A one-dimensional cluster A₂B₂C with contact forces

The real line holds two bosons A of mass 1, two bosons B of mass 5 and one particle C of mass 3. H = Σpᵢ²/2mᵢ + Σgᵢⱼδ(xᵢ − xⱼ) over ten pairs (ħ = 1), where g(AA) = −2, g(AB) = −3, g(AC) = 0, g(BB) = 1 and g(BC) = −4. Is A₂B₂C stable, and where is the bottom E of its spectrum?

Decimal bounds, including those on the margin of stability, are rounded outwards (lower ones down, upper ones up). Percentages come from the printed bounds.

A pair of reduced mass μ has the cusp exp(−κ|x|), with κ = −μg: κ(AA) = 2 × 1/2 = 1, κ(AB) = 3 × 5/6 = 5/2, κ(AC) = 0 × 3/4 = 0, κ(BB) = −1 × 5/2 = −5/2 and κ(BC) = 4 × 15/8 = 15/2. So A₂ is bound at −½ × 1 × 2 = −1, AB is bound at −½ × 5/2 × 3 = −15/4 and BC is bound at −½ × 15/2 × 4 = −15.

Hall–Post: the internal kinetic energy is the sum of the pairs' relative ones with weights (mᵢ + mⱼ)/15, and each weight divides that pair's energy. Dropping the BB repulsion leaves E ≥ −1/(2/15) − 4 × (15/4)/(2/5) − 2 × 15/(8/15) = −405/4 = −101.2500.

Barta: E is at least the least Hψ/ψ of any positive ψ. The product ψ of the ten cusps cancels every δ, and decays in each gap at the rate a = Σκ of the pairs spanning it. With vᵢ = −∂ᵢ ln ψ/mᵢ, the 16 orderings up to reflection have
ordering | a | v | Hψ/ψ = −Σ½mv² | probability, rounded to sum to 1
AABBC | 6, 10, 10, 15 | −6, −4, 0, −1, 5 | −66 | 0.0819
AABCB | 6, 10, 10, 10 | −6, −4, 0, 0, 2 | −36 | 0.1229
AACBB | 6, 10, 25, 10 | −6, −4, −5, 3, 2 | −96 | 0.0491
ABABC | 6, 11, 10, 15 | −6, −1, 1, −1, 5 | −61 | 0.0745
ABACB | 6, 11, 10, 10 | −6, −1, 1, 0, 2 | −31 | 0.1117
ABBAC | 6, 11, 21, 15 | −6, −1, −2, 6, 5 | −86 | 0.0355
ABBCA | 6, 11, 21, 6 | −6, −1, −2, 5, 6 | −86 | 0.0887
ABCAB | 6, 11, 11, 10 | −6, −1, 0, 1, 2 | −31 | 0.1016
ABCBA | 6, 11, 11, 6 | −6, −1, 0, 1, 6 | −41 | 0.0846
ACABB | 6, 21, 25, 10 | −6, −5, −4, 3, 2 | −96 | 0.0234
ACBAB | 6, 21, 11, 10 | −6, −5, 2, 1, 2 | −76 | 0.0532
BAABC | 10, 11, 10, 15 | −2, −1, 1, −1, 5 | −51 | 0.0447
BAACB | 10, 11, 10, 10 | −2, −1, 1, 0, 2 | −21 | 0.0670
BABAC | 10, 11, 21, 15 | −2, −1, −2, 6, 5 | −76 | 0.0213
BACAB | 10, 11, 11, 10 | −2, −1, 0, 1, 2 | −21 | 0.0305
BBAAC | 10, 25, 21, 15 | −2, −3, 4, 6, 5 | −96 | 0.0094
The least value, in AACBB, ACABB and BBAAC, proves E ≥ −96. The probabilities go as 1/Πa, halved for ABCBA and BACAB with no separate mirror image, and averaging with their unrounded values gives E ≤ −469516/8861 ≤ −52.9867.

The v need not be a gradient. Squaring ∂ᵢ + mᵢvᵢ proves E ≥ −max Σ½mv² whenever the separation speeds of two neighbours, before and after their exchange, add up to at least −2g: 4 for AA, 6 for AB, 0 for AC, −2 for BB and 8 for BC. The optimum rounds to this, with v reversed and negated in mirror images.
ordering | v | Σ½mv²
AABBC | −5.88, −3.88, 0.09, −0.91, 4.64 | 59.1993
AABCB | −6.48, −4.48, −1.26, 0.62, 3.07 | 59.13825
AACBB | −5.21, −3.21, −3.68, 2.44, 1.44 | 59.1057
ABABC | −6.1, −1.69, 0.34, 0, 4.72 | 59.22065
ABACB | −6.16, −2.22, 0.56, 0.04, 3.32 | 59.009
ABBAC | −5.49, −0.65, −1.65, 4.69, 4.09 | 59.02275
ABBCA | −5.17, −0.7, −1.7, 4.16, 4.76 | 59.10165
ABCAB | −6.03, −2.47, 0.51, 1.03, 3.15 | 59.15955
ABCBA | −6.02, −2.14, 0, 2.14, 6.02 | 59.1384
ACABB | −4.88, −3.78, −3.31, 2.45, 1.45 | 59.08035
ACBAB | −5.27, −4.22, 0.8, 1.04, 2.57 | 59.2521
BAABC | −3.09, −1.5, 0.5, 0.45, 4.73 | 59.18585
BAACB | −3.3, −1.24, 0.76, −0.21, 3.51 | 59.149
BABAC | −2.54, −1.38, −0.78, 5.27, 4.22 | 59.20125
BACAB | −3.41, −0.97, 0, 0.97, 3.41 | 59.0814
BBAAC | −1.45, −2.45, 2.95, 4.95, 3.85 | 59.09875
In ABBCA, for instance, AB has 4.47 + 1.53 = 6 with BABCA, BB has 2 × (−1) = −2, BC has 5.86 + 2.14 = 8 with ABCBA and CA has 0.6 − 0.6 = 0 with ABBAC. Hence E ≥ −59.2521.

For an upper bound, let the rate in a gap depend freely on the two groups that it separates: a = 5.8 for A–AB₂C, 12.9 for B–A₂BC, 14.1 for C–A₂B₂, 9.9 for A₂–B₂C, 13.8 for AB–ABC, 19.2 for AC–AB₂, 22.9 for B₂–A₂C and 13.2 for BC–A₂B.
ordering | probability, rounded to sum to 1 | v | Σ½mv² | contacts Σga
AABBC | 0.1045 | −5.8, −4.1, −0.66, −0.18, 4.7 | 59.53 | −11.6 − 29.7 + 13.2 − 56.4 = −84.5
AABCB | 0.1143 | −5.8, −4.1, −0.66, 0.1, 2.58 | 42.97 | −11.6 − 29.7 − 52.8 − 51.6 = −145.7
AACBB | 0.0659 | −5.8, −4.1, −13/3, 2, 2.58 | 80.03 | −11.6 − 91.6 + 12.9 = −90.3
ABABC | 0.0750 | −5.8, −1.6, 0.6, −0.18, 4.7 | 56.62 | −17.4 − 41.4 − 39.6 − 56.4 = −154.8
ABACB | 0.0820 | −5.8, −1.6, 0.6, 0.1, 2.58 | 40.06 | −17.4 − 41.4 − 51.6 = −110.4
ABBAC | 0.0516 | −5.8, −1.6, −1.08, 5.1, 4.7 | 72.28 | −17.4 + 13.8 − 57.6 = −61.2
ABBCA | 0.1254 | −5.8, −1.6, −1.08, 67/15, 5.8 | 72.88 | −17.4 + 13.8 − 76.8 = −80.4
ABCAB | 0.0784 | −5.8, −1.6, 0, 0.9, 2.58 | 40.27 | −17.4 − 55.2 − 38.7 = −111.3
ABCBA | 0.0872 | −5.8, −1.6, 0, 1.6, 5.8 | 46.44 | −17.4 − 55.2 − 55.2 − 17.4 = −145.2
ACABB | 0.0340 | −5.8, −67/15, −3.7, 2, 2.58 | 80.23 | −68.7 + 12.9 = −55.8
ACBAB | 0.0564 | −5.8, −67/15, 1.08, 0.9, 2.58 | 66.71 | −76.8 − 41.4 − 38.7 = −156.9
BAABC | 0.0337 | −2.58, −0.9, 0.6, −0.18, 4.7 | 50.44 | −38.7 − 27.6 − 39.6 − 56.4 = −162.3
BAACB | 0.0368 | −2.58, −0.9, 0.6, 0.1, 2.58 | 33.88 | −38.7 − 27.6 − 51.6 = −117.9
BABAC | 0.0232 | −2.58, −0.9, −1.08, 5.1, 4.7 | 66.10 | −38.7 − 41.4 − 57.6 = −137.7
BACAB | 0.0176 | −2.58, −0.9, 0, 0.9, 2.58 | 34.09 | −38.7 − 38.7 = −77.4
BBAAC | 0.0140 | −2.58, −2, 3.7, 5.1, 4.7 | 79.63 | 12.9 − 68.7 − 38.4 = −94.2
The unrounded entries give E ≤ −56.4655, and sums of 3, 8 and 24 such functions, with identical particles told apart and then symmetrized, give −56.9039, −57.2465 and −57.4213 (4.0 s).

Against E ≤ −57.4213, relative gaps are 76% for Hall–Post, 67% for Barta and 3.0% for the unrounded v, whose bound is −59.1350 (50 ms). Dropping the BB repulsion lowers that to −63.903. Uncertified, the optimum's multipliers (and the trial state) give probability 0.156 (0.133) to ABBCA, 0.097 (0.112) to AABCB and 0.108 (0.101) to AABBC, the trial state's three likeliest orderings, while ⟨δ⟩ is 2.92 (2.90) for AA, 4.08 (4.05) for AB, 3.44 (3.46) for AC, 3.98 (4.86) for BB and 8.43 (8.16) for BC.

The same bound on the fragments gives thresholds of at least −41.9609 for A + AB₂C, at least −31.4630 for A₂ + B₂C, at least −26.2497 for B + A₂BC, at least −25.8282 for BC + A₂B, at least −23.3185 for C + A₂B₂, at least −22.6958 for AB + ABC, at least −9.0325 for AC + AB₂ and at least −1.0001 for B₂ + A₂C. So A₂B₂C is stable, by at least 15.4604, or about 27% of |E|.